Closed-walk bounds for the Kitaev model on a three-coordinated hexagonal net, K = (1, 1)

Spins 1/2, with their three Pauli matrices Γ, sit on an infinite three-coordinated hexagonal net. Its 3D cell has six sites (A1 to A6), and A3(0,−1,0) is A3 shifted by (0,−1,0) cells. Each cell's nine bonds form two symmetry classes:
class 1, K₁ = 1: A1–A3, A1–A3(0,−1,0), A2–A4, A2–A4(−1,−1,0), A5–A6, A5–A6(−1,0,0) (making chains)
class 2, K₂ = 1: A1–A2, A3–A5, A4–A6(0,0,1) (making dimers)
A site uses a different Γ for each of its bonds in H = Σ K ΓᵢΓⱼ. Bound the ground-state energy per site, e, without assuming a flux sector.

Bounds are rounded outwards (lower ones down, upper ones up), and any percentage after “over” down. Gaps come from the printed bounds.

Kitaev's mapping turns H into free Majorana fermions with conserved bond signs uᵢⱼ = −uⱼᵢ = ±1. For the best signs, e = −⟨|ε|⟩/2, averaged over the eigenvalues ε of Mᵢⱼ = iKuᵢⱼ. Row sums show |ε| ≤ 3. The moments μₙ = ⟨εⁿ⟩ count closed walks, and odd loops cancel against their reverses. Let w₁, w₂, w₃, w₄, w₅ be the mean product of iu around these loops, from −1 (π flux) to 1:
w₁: A1–A2–A4–A2(1,1,0)–A1(1,1,0)–A3(1,0,0)–A5(1,0,0)–A6–A5–A3, three decagons a cell
w₂: A1–A3–A5–A6–A5(1,0,0)–A6(1,0,0)–A4(1,0,−1)–A2(1,0,−1)–A4(0,−1,−1)–A6(0,−1,0)–A5(0,−1,0)–A3(0,−1,0), six dodecagons a cell
w₃: A1–A3–A5–A6–A5(1,0,0)–A3(1,0,0)–A1(1,0,0)–A3(1,−1,0)–A5(1,−1,0)–A6(0,−1,0)–A5(0,−1,0)–A3(0,−1,0), three dodecagons a cell
w₄: A1–A2–A4–A6(0,0,1)–A5(1,0,1)–A6(1,0,1)–A4(1,0,0)–A2(1,0,0)–A1(1,0,0)–A3(1,0,0)–A5(1,0,0)–A6–A5–A3, six 14-site loops a cell
w₅: A1–A2–A4(−1,−1,0)–A6(−1,−1,1)–A5(0,−1,1)–A6(0,−1,1)–A4(0,−1,0)–A2(1,0,0)–A1(1,0,0)–A3(1,0,0)–A5(1,0,0)–A6–A5–A3, six 14-site loops a cell
With ΣK² = 3 at A1,
  μ₂ = 3
  μ₄ = 15
  μ₆ = 87
  μ₈ = 543
  μ₁₀ = 3543 + 10w₁
  μ₁₂ = 23823 + 240w₁ + 24w₂ + 12w₃
  μ₁₄ = 163719 + 3640w₁ + 672w₂ + 336w₃ + 28w₄ + 28w₅

Cauchy–Schwarz gives e ≥ −√μ₂/2 ≥ −0.8661. An even polynomial that touches t = |ε| from above at 1 and 5/2 uses more:
  1475 + 2211t² − 272t⁴ + 16t⁶ − 3430t = (t − 1)²(2t − 5)²(59 + 28t + 4t²) ≥ 0.
Averaging gives 3430⟨|ε|⟩ ≤ 5420 for any flux. So e ≥ −271/343 > −0.7901.

For a trial sector, take u = 1 along each bond as listed, but −1 on A2(0,1,0)–A4(0,1,0) and A5(0,1,0)–A6(0,1,0), repeated by (1,2,0), (1,0,0) and (0,0,1). Then w₁ = 1, w₂ = −1, w₃ = −1, w₄ = 1 and w₅ = −1, and this sector has μ₄ = 15 and μ₆ = 87. Hölder's inequality gives e ≤ −√(μ₂³/μ₄)/2 ≤ −0.6708, and polynomials under |ε| of degree 8, 12, 16, 20 and 32 give −0.7276, −0.7516, −0.7586, −0.7632 and −0.7676. An uncertified band sum is −0.7696.

Any even polynomial above |ε| on [0, 3] bounds e from below once every loop is given its worst flux. A linear program picks one of each degree, and Sturm's theorem checks it. The last two columns describe the uncertified optimum, and like the gap they use the loop relations.
degree | loop types | e ≥ | with loop relations | relative gap to −0.7676 | touches at t | w₁, w₂, w₃, w₄
2 | 0 | −0.8661 | −0.8661 | 13% | 1.7 | –
4 | 0 | −0.8204 | −0.8204 | 6.9% | 1.4, 3.0 | –
6 | 0 | −0.7899 | −0.7899 | 2.9% | 1.0, 2.4 | –
8 | 0 | −0.7829 | −0.7829 | 2.0% | 0.9, 2.3, 3.0 | –
10 | 1 | −0.7768 | −0.7768 | 1.2% | 0.7, 2.0, 2.6 | 1
12 | 3 | −0.7755 | −0.7755 | 1.0% | 0.7, 1.9, 2.6, 3.0 | 1, −1, −1
14 | 5 | −0.7741 | −0.7734 | 0.76% | 0.6, 1.5, 2.2, 2.7 | 1, −1, −1, 1
16 | 9 | −0.7738 | −0.7726 | 0.65% | 0.6, 1.4, 2.1, 2.7, 3.0 | 1, −1, −1, 1
18 | 25 | −0.7737 | −0.7716 | 0.52% | 0.5, 1.2, 2.0, 2.5, 2.7 | 1, −1, −1, 1
20 | 55 | −0.7737 | −0.7713 | 0.48% | 0.5, 1.1, 2.0, 2.4, 2.7, 3.0 | 1, −1, −1, 1
Loops of types 1 and 2 merge into one of type 5, whose sign is their product. That relation requires w₁ − w₂ + w₅ ≤ 1. Without the relations, the optimum at degree 14 has w₁ = 1, w₂ = −1 and w₅ = 1, which makes the left side 3.

The best lower bound is the table's entry for degree 20 with loop relations, from a separate polynomial that isn't printed. So −0.7713 ≤ e ≤ −0.7676. At degree 20 with the loop relations, w₁ ≤ −0.71 would force e ≥ −0.7675, so over 14% of those decagons have zero flux. The 0.0037 between the bounds is too wide for this energy argument to fix the sign of w₁, w₂ or w₃. Only w₁, w₂ and w₃ were tested in this way.